Cluster expansion of a lattice gas on the honeycomb lattice: how to share the energy among clusters

The infinite honeycomb lattice consists of the integer points (x, y) with x − y not divisible by 3, with metric R² = x² + xy + y². Each site has an occupation n = 0 or 1, and H = Σ V nᵢnⱼ + Σ W nᵢnⱼnₖ + Σ Y nᵢnⱼnₖnₗ − Σ μ nᵢ, counting each pair once, with couplings labelled by symmetry class. W acts on every image of the triangle (1,0), (2,0), (0,1) (3 per site). Y acts on every image of the centred triangle (1,−1), (1,0), (2,0), (0,1) (1 per site).

class | R² | example | pairs per site
1 | 1 | (1,0) to (0,1) | 3/2
2 | 3 | (2,0) to (0,1) | 3

Bound the ground-state energy per site, E₀, for (V₁, V₂, W, Y, μ) = (4, −1, 1, 1, 16), (4, 1, 1, −1, 11) and (6, 1, −1, −1, 7).

With spatial averages θ = ⟨n⟩, P = ⟨nᵢnⱼ⟩, T = ⟨nᵢnⱼnₖ⟩ and U = ⟨nᵢnⱼnₖnₗ⟩, the energy per site is E = (3/2)V₁P₁ + 3V₂P₂ + 3WT + YU − μθ. If a cluster's energy ε averages to E over its symmetry images, then E₀ ≥ min ε. Equal shares divide each coefficient by the number of such terms in the cluster. Optimized shares, from a linear program, move weight between terms that are congruent under the lattice's symmetries. Consistent marginals also allow differences of congruent products that are not in H, which average to zero too. Every bound is checked exactly on all states. The clusters need not be nested, and a site's letter also stands for its value.

sites | cluster | terms in θ, P₁, P₂, T, U | states up to symmetry
4 | a (1,−1), b (1,0), c (2,0), d (0,1) | 4, 3, 3, 3, 1 | 8
6 | a (1,−1), b (1,0), c (2,0), d (−1,1), e (0,1), f (0,2) | 6, 5, 6, 6, 2 | 24
8 | a (1,0), b (2,0), c (−1,1), d (0,1), e (2,1), f (3,1), g (0,2), k (1,2) | 8, 8, 10, 10, 2 | 88
9 | a (3,−1), b (1,0), c (2,0), d (−1,1), e (0,1), f (2,1), g (0,2), k (1,2), l (1,3) | 9, 9, 12, 12, 3 | 120
12 | a (0,−2), b (2,−2), c (0,−1), d (1,−1), e (−2,0), f (−1,0), g (1,0), k (2,0), l (−1,1), m (0,1), o (−2,2), p (0,2) | 12, 12, 18, 18, 6 | 430

The 4-site cluster can be checked by hand. The table below lists its states up to symmetry, with their sums of the terms in θ, P₁, P₂, T, U, and their energies.
For (4, −1, 1, 1, 16), equal shares for (θ, P₁, P₂, T, U) are (−4, 2, −1, 1, 1), which gives ε₁ ≥ −15. Adding (7/4)(a + c + d) − (21/4)b, which averages to 0, gives ε₁′ ≥ −39/4.
For (4, 1, 1, −1, 11), equal shares are (−11/4, 2, 1, 1, −1), which gives ε₂ ≥ −21/4. Adding (7/20)(a + c + d) − (21/20)b, which averages to 0, gives ε₂′ ≥ −21/5.
For (6, 1, −1, −1, 7), equal shares are (−7/4, 3, 1, −1, −1), which gives ε₃ ≥ −5/2. Adding (3/20)(a + c + d) − (9/20)b, which averages to 0, gives ε₃′ ≥ −11/5.

abcd | sums of its terms | ε₁ | 4ε₁′ | 4ε₂ | 5ε₂′ | 4ε₃ | 5ε₃′
0000 | 0, 0, 0, 0, 0 | 0 | 0 | 0 | 0 | 0 | 0
0001 | 1, 0, 0, 0, 0 | −4 | −9 | −11 | −12 | −7 | −8
0011 | 2, 0, 1, 0, 0 | −9 | −22 | −18 | −19 | −10 | −11
0100 | 1, 0, 0, 0, 0 | −4 | −37 | −11 | −19 | −7 | −11
0101 | 2, 1, 0, 0, 0 | −6 | −38 | −14 | −21 | −2 | −4
0111 | 3, 2, 1, 1, 0 | −8 | −39 | −9 | −13 | 3 | 3
1011 | 3, 0, 3, 0, 0 | −15 | −39 | −21 | −21 | −9 | −9
1111 | 4, 3, 3, 3, 1 | −9 | −36 | 0 | 0 | 4 | 5

For (4, −1, 1, 1, 16), take vacancies only at (0,1), (2,1), with periods (2,2), (−2,4) (8-site 2×2 cell). Its moments (θ, P₁, P₂, T, U) are (3/4, 1/2, 1/2, 1/4, 0), so E₀ ≤ −39/4. The table gives a lowest state of each cluster under equal shares, and its lower bounds. Gaps, in brackets, are relative to the ordering energy (a uniformly random configuration’s energy minus this one’s), −109/16 + 39/4 = 47/16. Consistent marginals gain nothing over optimized shares on these clusters.

sites | lowest state | equal | optimized
4 | 1011 | −15 (179%) | −39/4
6 | 101111 | −373/30 (91%) | −39/4
8 | 11100111 | −123/10 (87%) | −39/4
9 | 110101101 | −155/12 (108%) | −39/4
12 | 110111010111 | −12 (77%) | −39/4

So E₀ = −39/4. On 4 sites equal shares pick 1011, which, averaged over the cluster's symmetries, gives ⟨b⟩ = 0 but ⟨a⟩ = 1, although these are congruent.

For (4, 1, 1, −1, 11), take vacancies only at (0,−2), (2,−2), (0,−1), (−2,0), (2,0), (5,0), (7,0), (0,1), (3,1), (−2,2), (0,2), (1,3), (0,5), (0,7), with periods (4,4), (−4,8) (32-site 4×4 cell). Its moments are (9/16, 1/6, 17/48, 0, 0), so E₀ ≤ −33/8. Gaps, in brackets, are relative to the ordering energy, −47/16 + 33/8 = 19/16. Consistent marginals gain nothing over optimized shares on these clusters.

sites | lowest state | equal | optimized
4 | 1011 | −21/4 (95%) | −21/5 (6.3%)
6 | 101101 | −19/3 (186%) | −21/5 (6.3%)
8 | 11100111 | −99/20 (69%) | −21/5 (6.3%)
9 | 110101101 | −61/12 (81%) | −21/5 (6.3%)
12 | 110011110011 | −17/3 (130%) | −21/5 (6.3%)

So −21/5 ≤ E₀ ≤ −33/8.

For (6, 1, −1, −1, 7), take particles only at (0,−4), (0,−1), (−4,0), (4,0), (8,0), (0,1), (2,1), (5,1), (1,3), (1,5), (0,7), (1,8), with periods (3,3), (−6,9) (30-site cell). Its moments are (2/5, 0, 2/9, 0, 0), so E₀ ≤ −32/15. Gaps, in brackets, are relative to the ordering energy, −15/16 + 32/15 = 287/240. Consistent marginals gain nothing over optimized shares on these clusters.

sites | lowest state | equal | optimized
4 | 0011 | −5/2 (31%) | −11/5 (5.6%)
6 | 101101 | −11/3 (128%) | −11/5 (5.6%)
8 | 01100110 | −29/10 (64%) | −11/5 (5.6%)
9 | 100101101 | −95/36 (42%) | −11/5 (5.6%)
12 | 110010010011 | −7/2 (114%) | −11/5 (5.6%)

So −11/5 ≤ E₀ ≤ −32/15.

The linear programs for the two largest clusters took 0.07 s on 9 sites and 0.2 s on 12 sites.